4 to 39 fermions held together by a power-law potential

N identical fermions move in the three-dimensional continuum at zero total momentum, with H = Σpᵢ²/2m + Σv(rᵢⱼ) over all pairs and v(r) = r⁴. Units are ħ = m = 1. They have two spin states. Bound the bottom E of the spectrum when these hold 2 + 2, 5 + 4, 8 + 8 or 20 + 19 particles.

Bounds are rounded outwards (lower ones down, upper ones up), with each boson energy in the summary rounded up. Gaps come from the printed numbers.

Pairs. At zero total momentum H is the sum over pairs of ap² + v with a = 2/N (Hall–Post), so an even pair is above that operator's lowest even level, and an odd pair above its lowest odd one. Even pairs outnumber odd ones by at most Σ(column − row) over the Young diagram whose columns are the spin populations.
Stars. H is also half the sum, over each choice of a central particle, of the others moving independently around it in ap² + v with a = 1/(N − 1) (Lévy-Leblond). They must fill its levels by Pauli's rule. Let Fₙ be the sum of the lowest n states; labels such as 1p count the levels within a partial wave. A spin state with n particles then contributes [(N − n)Fₙ + nFₙ₋₁]/2.
Upper bounds come from determinants of oscillator orbitals, the lowest being exp(−r²/2s), filled in the order x, y, z, xx, xy, xz, yy, …. With Q quanta, their internal kinetic energy is (Q + (3/2)(N − 1))/2s, and their potential energy is a sum of Talmi integrals Iₖ, the means of v in the densities r²ᵏ exp(−r²/2s). As v is convex in r², any tangent α + λr² lies below it, and that solvable problem bounds E from the same side (envelope theory).

N = 2 + 2. At a = 1/2 the even and odd levels are at least 2.393 and 4.478. The diagram gives 0, so at least 3 of the 6 pairs are odd, and E ≥ 3 × 2.393 + 3 × 4.478 ≥ 20.61. At a = 1/3 the lowest states are at or above 1.826 (1s) and 3.417 (1p ×3), so E ≥ 2 F₂ + 2 F₁ = 2 × 5.243 + 2 × 1.826 ≥ 14.13. The determinant has Q = 2 and ⟨H⟩ = 3.25/s + (11/4)I₀ + (5/2)I₁ + (3/4)I₂. At s = 0.21, I₀, I₁, … ≈ 0.6615, 1.543, 2.778, so ⟨H⟩ ≈ 15.48 + 7.76 and E ≤ 23.24. The tangent at r = 1.03 has α ≈ −1.126 and λ ≈ 2.122, so E ≥ 6α + 6.5√(8λ) ≥ 20.02.

N = 5 + 4. At a = 2/9 the even and odd levels are at least 1.394 and 2.607. The diagram gives −12, so at least 24 of the 36 pairs are odd, and E ≥ 12 × 1.394 + 24 × 2.607 ≥ 79.29. At a = 1/8 the lowest states are at or above 0.949 (1s), 1.777 (1p ×3) and 2.710 (1d ×5), so E ≥ 2 F₅ + 5 F₄ + 2 F₃ = 2 × 8.990 + 5 × 6.280 + 2 × 4.503 ≥ 58.38. The determinant has Q = 8 and ⟨H⟩ = 10/s + (143/16)I₀ + (353/16)I₁ + (17/16)I₂ + (63/16)I₃. At s = 0.154, I₀, I₁, … ≈ 0.35574, 0.83006, 1.4941, 2.3479, so ⟨H⟩ ≈ 64.94 + 32.32 and E ≤ 97.26. The tangent at r = 0.942 has α ≈ −0.78741 and λ ≈ 1.7747, so E ≥ 36α + 20√(18λ) ≥ 84.69.

N = 8 + 8. At a = 1/8 the even and odd levels are at least 0.949 and 1.777. The diagram gives −48, so at least 84 of the 120 pairs are odd, and E ≥ 36 × 0.949 + 84 × 1.777 ≥ 183.4. At a = 1/15 the lowest states are at or above 0.624 (1s), 1.168 (1p ×3) and 1.782 (1d ×5), so E ≥ 8 F₈ + 8 F₇ = 8 × 11.256 + 8 × 9.474 ≥ 165.8. The determinant has Q = 22 and ⟨H⟩ = 22.25/s + (345/16)I₀ + (137/2)I₁ − (77/8)I₂ + (63/2)I₃ + (129/16)I₄. At s = 0.12, I₀, I₁, … ≈ 0.2160, 0.5040, 0.9072, 1.426, 2.059, so ⟨H⟩ ≈ 185.4 + 92.0 and E ≤ 277.4. The tangent at r = 0.905 has α ≈ −0.6708 and λ ≈ 1.638, so E ≥ 120α + 44.5√(32λ) ≥ 241.6.

N = 20 + 19. At a = 2/39 the even and odd levels are at least 0.5244 and 0.9811. The diagram gives −342, so on average at least 541.5 of the 741 pairs are odd, and E ≥ 199.5 × 0.5244 + 541.5 × 0.9811 ≥ 635.8. At a = 1/38 the lowest states are at or above 0.3361 (1s), 0.6289 (1p ×3), 0.9592 (1d ×5), 1.0302 (2s), 1.3203 (1f ×7) and 1.4184 (2p ×3), so E ≥ 9.5 F₂₀ + 20 F₁₉ + 9.5 F₁₈ = 9.5 × 21.5463 + 20 × 20.1279 + 9.5 × 18.7095 ≥ 784.9. The determinant has Q = 87 and ⟨H⟩ ≈ 72/s + 63912 s². At s = 0.0826, ⟨H⟩ ≈ 871.7 + 436.1 and E ≤ 1307.8. The tangent at r = 0.846 has α ≈ −0.512249 and λ ≈ 1.43143, so E ≥ 741α + 144√(78λ) ≥ 1142.0.

Summary. The first bound puts every pair in the even level. The gap is between the best lower bound and the upper one, relative to the trial state's kinetic energy.
N | no Pauli rule | parity | stars | envelope | upper bound | gap
2 + 2 | 14.35 | 20.61 | 14.13 | 20.02 | 23.24 | 17% (parity)
5 + 4 | 50.18 | 79.29 | 58.38 | 84.69 | 97.26 | 19% (envelope)
8 + 8 | 113.8 | 183.4 | 165.8 | 241.6 | 277.4 | 19% (envelope)
20 + 19 | 388.5 | 635.8 | 784.9 | 1142.0 | 1307.8 | 19% (envelope)
Subtracting the energy of a Gaussian state of as many bosons proves that antisymmetry costs at least 20.61 − 14.55 = 6.06 for N = 4, 84.69 − 50.82 = 33.87 for N = 9, 241.6 − 115.5 = 126.1 for N = 16 and 1142.0 − 393.6 = 748.4 for N = 39.